A massless particle in a shifted logarithmic potential in two dimensions: local-energy bounds for a nonlocal operator

In the continuum in two dimensions (ħ = c = 1), H = |p| + V(r), where |p| = √(−∇²) and V = 50 ln(1 + r). Bound the lowest level E for m = 0, |m| = 1 and |m| = 3. Gaps are relative to the kinetic energy.

Bounds are rounded outwards (lower ones down, upper ones up). Gaps come from the printed numbers.

Dividing out r^|m| turns each sector into the radial problem in D = 2 + 2|m| dimensions. The kernel of |p| is negative off the diagonal, so Barta's inequality survives: E ≥ inf L, with L = V + (|p|ψ)/ψ, for any positive ψ. Take ψ = z^h Q(z), with z = a²/(a² + r²), h = (D + 1)/2 and a polynomial Q. Since z^h is the Poisson kernel, |p| acts on it by a derivative in a, and further derivatives give |p|z^(h+j) = z^h Tⱼ(z)/a, with T₀ = 2hz − 1 and Tⱼ₊₁ = Tⱼ + [Tⱼ/2 − (1 − z)(hTⱼ + zTⱼ′)]/(h + j). For each number of terms, a is chosen anew and linear programs choose Q, which is rounded to integers, and interval arithmetic proves each infimum. The tables show L at a few radii, the Ritz upper bound from the same functions, and the gap between the two bounds.

For m = 0, D = 2, and the recursion starts with T₀ = −1 + 3z, T₁ = −1/3 − 2z + 5z², T₂ = −1/5 − 3z/5 − 3z² + 7z³ and T₃ = −1/7 − 12z/35 − 6z²/7 − 4z³ + 9z⁴.
- a = 0.2 and Q = 1 give L = V + (−5 + 15z) ≥ 10, tightest at r = 0. This ψ has ⟨|p|⟩ = 5 and ⟨V⟩ ≈ 7.0522.
- a = 0.2 and Q = 7 + 3z give L = V + (−40 + 75z + 75z²)/Q ≥ 11, tightest at r ≈ 0 and 0.20.
- a = 0.15 and Q = 17 − 16z + 7z² give L = V + (−784 + 4728z − 6060z² + 2940z³)/(9Q) ≥ 11.44, tightest at r ≈ 0 and 0.13.
- a = 0.2 and Q = 3 + 47z − 66z² + 32z³ give L = V + (−1054 − 5919z + 42585z² − 61950z³ + 30240z⁴)/(21Q) ≥ 11.61, tightest at r ≈ 0, 0.11 and 0.28.
- a = 0.15 and Q = 30 + 227z − 833z² + 1279z³ − 950z⁴ + 280z⁵ give L ≥ 11.74, tightest at r ≈ 0, 0.056, 0.12 and 0.26.
terms | L(0.025) | L(0.08) | L(0.15) | L(0.3) | L(0.8) | lower | upper | gap | lower bound's time
1 | 11.00 | 11.78 | 11.59 | 12.73 | 25.27 | 10 | 12.053 | 36% | 6 ms
2 | 11.94 | 12.23 | 11.33 | 11.88 | 24.47 | 11 | 11.941 | 17% | 0.1 s
3 | 12.09 | 11.58 | 11.46 | 12.67 | 25.14 | 11.44 | 11.932 | 8.6% | 0.1 s
4 | 12.33 | 11.81 | 11.72 | 11.64 | 18.50 | 11.61 | 11.853 | 4.3% | 0.2 s
6 | 12.05 | 11.80 | 11.78 | 11.82 | 21.59 | 11.74 | 11.853 | 2.0% | 0.3 s
With up to eight terms Ritz reaches 11.852, which leaves a gap of 2.0% of the kinetic energy, itself about 5.69.

For |m| = 1, D = 4, and the recursion starts with T₀ = −1 + 5z, T₁ = −1/5 − 2z + 7z², T₂ = −3/35 − 3z/7 − 3z² + 9z³ and T₃ = −1/21 − 4z/21 − 2z²/3 − 4z³ + 11z⁴.
- a = 0.25 and Q = 1 give L = V + (−4 + 20z) ≥ 16, tightest at r = 0. This ψ has ⟨|p|⟩ = 8 and ⟨V⟩ ≈ 9.7692.
- a = 0.25 and Q = 5 + 2z give L = V + (−108 + 420z + 280z²)/(5Q) ≥ 16.86, tightest at r ≈ 0 and 0.27.
- a = 0.2 and Q = 26 − 33z + 15z² give L = V + (−724 + 6635z − 9660z² + 4725z³)/(7Q) ≥ 17.4, tightest at r ≈ 0.23.
- a = 0.25 and Q = 1 + 32z − 49z² + 24z³ give L = V + (−608 − 5960z + 49700z² − 75180z³ + 36960z⁴)/(35Q) ≥ 17.52, tightest at r ≈ 0.15 and 0.32.
- a = 0.2 and Q = 8 + 138z − 517z² + 805z³ − 602z⁴ + 178z⁵ give L ≥ 17.58, tightest at r ≈ 0.17 and 0.32.
terms | L(0.04) | L(0.12) | L(0.25) | L(0.5) | L(1.2) | lower | upper | gap | lower bound's time
1 | 17.46 | 17.92 | 17.16 | 20.27 | 36.25 | 16 | 17.770 | 21% | 4 ms
2 | 18.30 | 18.29 | 16.89 | 19.80 | 35.88 | 16.86 | 17.749 | 11% | 0.1 s
3 | 18.20 | 17.42 | 17.42 | 20.40 | 36.29 | 17.4 | 17.726 | 3.9% | 0.1 s
4 | 18.48 | 17.60 | 17.61 | 18.48 | 29.57 | 17.52 | 17.663 | 1.7% | 0.2 s
6 | 18.252 | 17.644 | 17.647 | 18.689 | 32.03 | 17.58 | 17.6618 | 0.98% | 0.4 s
With up to eight terms Ritz reaches 17.6615, which leaves a gap of 0.97% of the kinetic energy, itself about 8.37.

For |m| = 3, D = 8, and the recursion starts with T₀ = −1 + 9z, T₁ = −1/9 − 2z + 11z², T₂ = −1/33 − 3z/11 − 3z² + 13z³ and T₃ = −5/429 − 12z/143 − 6z²/13 − 4z³ + 15z⁴.
- a = 0.3 and Q = 1 give L = V + (−10 + 90z)/3 ≥ 24.2, tightest at r ≈ 0.39. This ψ has ⟨|p|⟩ = 40/3 and ⟨V⟩ ≈ 12.263.
- a = 0.3 and Q = 5 − 2z give L = V + (−430 + 4410z − 1980z²)/(27Q) ≥ 24.6, tightest at r ≈ 0.38.
- a = 0.3 and Q = 22 − 33z + 16z² give L = V + (−2070 + 28560z − 45210z² + 22880z³)/(33Q) ≥ 25.13, tightest at r ≈ 0.30.
- a = 0.3 and Q = 11 − 4z − 17z² + 14z³ give L = V + (−131320 + 1421640z + 6930z² − 3564990z³ + 2702700z⁴)/(3861Q) ≥ 25.19, tightest at r ≈ 0.36.
- a = 0.3 and Q = 1 + 719z − 2451z² + 3563z³ − 2507z⁴ + 705z⁵ give L ≥ 25.322, tightest at r ≈ 0.24 and 0.37.
terms | L(0.06) | L(0.2) | L(0.4) | L(0.8) | L(2) | lower | upper | gap | lower bound's time
1 | 28.4 | 26.6 | 24.3 | 29.8 | 52.3 | 24.2 | 25.60 | 12% | 7 ms
2 | 26.74 | 26.27 | 24.62 | 30.04 | 52.44 | 24.6 | 25.421 | 7.0% | 0.1 s
3 | 26.45 | 25.22 | 25.32 | 30.73 | 52.85 | 25.13 | 25.415 | 2.4% | 0.2 s
4 | 28.47 | 25.23 | 25.24 | 30.35 | 52.55 | 25.19 | 25.386 | 1.7% | 0.2 s
6 | 26.090 | 25.332 | 25.332 | 28.50 | 43.89 | 25.322 | 25.3770 | 0.47% | 0.5 s
With up to eight terms Ritz reaches 25.3768, which leaves a gap of 0.46% of the kinetic energy, itself about 11.8.

The step from m = 0 to |m| = 1 is between 5.72 and 5.93.